A strict-correlation bound on the ground state of six electrons hopping on 12 sites of a square lattice

A finite lattice model has six spin-polarized electrons, at most one per site. The sites are A (2,0), B (3,0), C (4,0), D (2,1), E (3,1), F (4,1), G (0,2), H (1,2), J (2,2), K (3,2), L (2,3), M (3,3):

      A B C
      D E F
  G H J K
      L M

The Coulomb pair energy 100/r is rounded to w = 100, 71, 50, 45, 35, 33, 32, 28, 24, 22 at squared distances r² = 1, 2, 4, 5, 8, 9, 10, 13, 17, 20. With n_i counting the particles on site i, the Hamiltonian is Ĥ = T + W, where W is the total repulsion and T hops with amplitude −t = −50 along the bonds AB, AD, BC, BE, CF, DE, DJ, EF, EK, GH, HJ, JK, JL, KM, LM. E₀ is its lowest eigenvalue.

Bounds are rounded outwards (lower ones down, upper ones up). Gaps come from the printed numbers.

The pair energies are
    B   C   D   E   F  G   H   J   K   L   M
A 100  50 100  71  45 35  45  50  45  33  32
B     100  71 100  71 28  35  45  50  32  33
C          45  71 100 22  28  35  45  28  32
D             100  50 45  71 100  71  50  45
E                 100 32  45  71 100  45  50
F                     24  32  45  71  35  45
G                        100  50  33  45  32
H                            100  50  71  45
J                                100 100  71
K                                     71 100
L                                        100

Upper bounds. Without hopping, the best configuration (list of occupied sites) is ACFGLM, with repulsion 658, so E₀ ≤ 658. A trial vector from diagonalizing 924 states gives E₀ ≤ 388.35, with ⟨n⟩ = A 0.67, B 0.30, C 0.73, D 0.28, E 0.43, F 0.44, G 0.89, H 0.34, J 0.48, K 0.27, L 0.45, M 0.72. Gaps are relative to the 269.65 that hopping gains.

Lower bounds. For any potential u, Ĥ = (T + Σ u_i n_i) + (W − Σ u_i n_i). The first part describes free fermions, and is at least the sum of its lowest filled levels, which are rounded down here. The second is classical, and is at least its minimum over the 924 configurations.
1. Take u = 0. The filled levels sum to −142.28 − 100.26 − 60.51 − 50.00 − 30.01 − 12.07 = −395.13. The classical minimum is 658, at ACFGLM. So E₀ ≥ 262.87 (gap 47%).
2. Take the mean field of the trial occupations, Σ_{j≠i} w_ij ⟨n_j⟩, rounded and shifted: u = (70, 149, 49, 177, 168, 108, 0, 134, 158, 175, 109, 63). The filled levels sum to −20.30 − 13.70 + 6.67 + 37.15 + 82.79 + 97.69 = 190.30. The classical minimum is 831 − 852 = −21, at BDFHKL. So E₀ ≥ 169.30 (gap 81%).
3. Maximize over u, which is Kohn–Sham theory with the strictly correlated functional, and round: u = (32, 65, 35, 80, 86, 48, 0, 80, 97, 85, 59, 44). The filled levels sum to −72.74 − 40.30 − 22.37 − 5.85 + 29.79 + 47.68 = −63.79. The classical minimum is 704 − 294 = 410, at ACEGJM (tied with ACEHLM, ACFHKL, ACGHKL, BDFGHM, BDFGKL, BDFGLM and BDFHLM). So E₀ ≥ 346.21 (gap 16%).

Before u is rounded, mixtures of the free ground states and of the classical minima share one density, A 0.63, B 0.37, C 0.63, D 0.37, E 0.46, F 0.44, G 0.86, H 0.31, J 0.46, K 0.35, L 0.47, M 0.65 (uncertified). The determinant of the filled levels is itself a trial state, with energy at most 397.9. The gap of 42.14 has two sources: the trial vector lies 6.98 above step 3's sum of levels and 35.16 above its classical minimum. Eight of the vector's likeliest configurations are
configuration | repulsion W | Σu | W − Σu above its minimum | probability
ACEGJM | 704 | 294 | 0 | 0.074
ACFGJM | 668 | 256 | 2 | 0.047
ACEGLM | 678 | 256 | 12 | 0.034
ACEGHM | 690 | 277 | 3 | 0.031
ACGJKM | 732 | 293 | 29 | 0.019
ACFGLM | 658 | 218 | 30 | 0.018
ACEGJL | 738 | 309 | 19 | 0.018
ACFGHM | 667 | 239 | 18 | 0.017

Changing the hopping, with u optimized anew and each gap relative to that hopping's gain:
t | E₀ ≥, with u = 0 | E₀ ≥, best u | E₀ ≤ | gap
2 | 642.1 | 656.710 | 656.898 | 17%
5 | 618.4 | 649.21 | 651.45 | 34%
20 | 499.9 | 562.85 | 586.64 | 33%
50 | 262.8 | 346.21 | 388.35 | 16%
200 | −922.5 | −820.51 | −761.10 | 4.2%